Casimir inequalities for a spin-(½, 3/2, 1) Heisenberg strip with three sites, one triangle and one square per cell

Each cell n ∈ ℤ has spins aₙ, bₙ and cₙ of lengths ½, 3/2 and 1 (ħ = 1), and

H = Σₙ [aₙ·bₙ + bₙ·aₙ₊₁ + aₙ·cₙ + cₙ·aₙ₊₁ + 2 bₙ·bₙ₊₁].

Bound the ground-state energy per cell, e, in exact rationals by adding angular momenta.

Bounds and percentage ranges are rounded outwards (lower ends down, upper ends up), but a fraction's decimal after ≈ is rounded to the nearest. The gap and percentages come from the printed bounds.

Averaged over n, let x = ⟨aₙ·bₙ + bₙ·aₙ₊₁⟩/2, y = ⟨aₙ·cₙ + cₙ·aₙ₊₁⟩/2 and z = ⟨bₙ·bₙ₊₁⟩, so that e = 2x + 2y + 2z. A block here is two groups of spins, with one coupling inside each and one between them. The pairs in a group of total length A add up to [A(A + 1) − Σs(s + 1)]/2, and groups of lengths A ≥ B have a scalar product in [−B(A + 1), AB]. A block's lowest level, averaged over its images under the lattice's symmetries, is a linear inequality on the means, and a linear program combines these.

Single bonds give x ≥ −5/4, y ≥ −1 and z ≥ −15/4, so e ≥ −5/2 − 2 − 15/2 = −12.

Blocks of three spins:
- (b₁ + a₂ + b₂)² ≥ 3/4 (spin ½ or more) puts its three pairs' sum at or above (3/4 − 2×15/4 − 3/4)/2, so 2x + z ≥ −15/4 (the last optimum had −25/4).
- a₂·(c₁ + c₂) ≥ −½×(2 + 1), so y ≥ −3/4 (was −1).
- b₂·(b₁ + b₃) ≥ −3/2×(3 + 1), so z ≥ −3 (was −15/4).
Then e = (2x + z) + 2y + z ≥ −15/4 − 3/2 − 3 = −33/4 = −8.25. An optimal point is x = −3/8, y = −3/4, z = −3. Such blocks of four, five or six gain nothing in x, y and z alone.

Bring in the uncoupled p = ⟨aₙ·bₙ₊₁ + bₙ·aₙ₊₂⟩/2 and q = ⟨bₙ·bₙ₊₂⟩, which must cancel in the end:
- With b₁ + b₂ of length 0, 1, 2 or 3, 4 a₂·(b₁ + b₂) + b₁·b₂ is at least 0 − 15/4 = −15/4, −4 − 11/4 = −27/4, −6 − 3/4 = −27/4 or −8 + 9/4 = −23/4, so 8x + z ≥ −27/4.
- With b₁ + a₂ + b₃ of length ½, 3/2, 5/2 or 7/2, 7 b₂·(b₁ + a₂ + b₃) + 3 (b₁·a₂ + b₁·b₃ + a₂·b₃) is at least −35/4 − 45/4 = −20, −105/4 − 27/4 = −33, −147/4 + 3/4 = −36 or −189/4 + 45/4 = −36, so 10x + 14z + 3p + 3q ≥ −36.
- With b₁ + a₂ of length 1 or 2, −4 b₃·(b₁ + a₂) + 3 b₁·a₂ is at least −6 − 15/4 = −39/4 or −12 + 9/4 = −39/4, so 3x − 4p − 4q ≥ −39/4.
Then e = (2/57)(8x + z) + (8/57)(10x + 14z + 3p + 3q) + (2/19)(3x − 4p − 4q) + 2y ≥ −9/38 − 96/19 − 39/38 − 3/2 = −297/38 ≈ −7.8158. An optimal point is x = −39/76, y = −3/4, z = −201/76, p = 3/4, q = 99/76.

All two-group blocks of up to six among seven consecutive spins (ordered a₁, b₁, c₁, a₂, …), with 13 unknowns, give e ≥ −387/50 = −7.74 from 6 inequalities, a separate certificate that is not printed. The uncoupled p and q were picked with hindsight, by trying subsets of the means in this program's certificate.

From above, take products of blocks in which two groups at full length are coupled to their least total spin. The projection theorem gives the moments, and a bond between blocks has their product. Periods of 1, 2 and 3 cells were searched.
- Single spins, repeated every two cells: point a₁, a₂, b₂ up and b₁, c₁, c₂ down. Then x = (−2×3/4 + 2×3/4)/4 = 0, y = −1/2 and z = −9/4, so e ≤ −11/2 = −5.5.
- Pairs, repeated every two cells: couple c₁ with a₂ to total spin ½, pointing up, so that ⟨c₁·a₂⟩ = −1, ⟨cᶻ₁⟩ = 2/3 and ⟨aᶻ₂⟩ = −1/6; likewise c₂ with a₃, pointing up; point b₁ up and b₂ down. Then x = (−2×1/4 + 2×1/4)/4 = 0, y = (−2×1 − 2×1/9)/4 = −5/9 and z = −9/4, so e ≤ −101/18 ≈ −5.6111.
- Up to five spins, repeated every two cells: couple c₁ + c₂ (spin 2) with a₂ to total spin 3/2, pointing down, so that, for example, ⟨c₁·a₂⟩ = −3/4, ⟨cᶻ₁⟩ = −9/10 and ⟨aᶻ₂⟩ = 3/10; point a₁, b₂ up and b₁ down. Then x = (−3/4 + 9/20 − 9/20 + 3/4)/4 = 0, y = (−2×3/4 − 2×9/20)/4 = −3/5 and z = −9/4, so e ≤ −57/10 = −5.7.

Numerically, locally translation-invariant density matrices on 8 spins certify e ≥ −7.551 (2 s for the best cluster tried), and a matrix-product state of bond dimension 32 certifies e ≤ −7.168 (2 s). The gap between the rational bounds −387/50 (from all two-group blocks) and −57/10 is 2.04, about 28% of |e| ≈ 7.168. By the numerical bounds, the rational lower bound's own error is 9 to 29% of that gap.

The matrix-product state has x = −0.066, y = −0.718, z = −2.800, p = 0.026 and q = 1.855 (uncertified). Its excess over −297/38, which includes its own error, is the sum of each inequality's slack times its multiplier:

inequality | slack | multiplier | product
8x + z ≥ −27/4 | 3.422 | 2/57 | 0.120
10x + 14z + 3p + 3q ≥ −36 | 1.783 | 8/57 | 0.250
3x − 4p − 4q ≥ −39/4 | 2.028 | 2/19 | 0.213
y ≥ −3/4 | 0.032 | 2 | 0.064

These products, from the rounded means, add up to 0.647.

With coupling J on the z bonds, e = 2x + 2y + Jz. Keep to coupled pairs. Other blocks then matter too:
- a₂·(b₁ + c₁ + b₂ + c₂) ≥ −½×(5 + 1), so x + y ≥ −3/2.
- With b₁ + b₂ of length 0, 1, 2 or 3, 6 a₂·(b₁ + b₂) + b₁·b₂ is at least 0 − 15/4 = −15/4, −6 − 11/4 = −35/4, −9 − 3/4 = −39/4 or −12 + 9/4 = −39/4, so 12x + z ≥ −39/4.
- a₂·(c₁ + b₂ + c₂) ≥ −½×(7/2 + 1), so x + 2y ≥ −9/4.

J | optimal x, y, z | e ≥
0 to 1/4 | −3/4, −3/4, −3/4 | −3 − (3/4)J
1/4 to 1 | −1/2, −3/4, −11/4 | −5/2 − (11/4)J
1 to 4 | −3/8, −3/4, −3 | −9/4 − 3J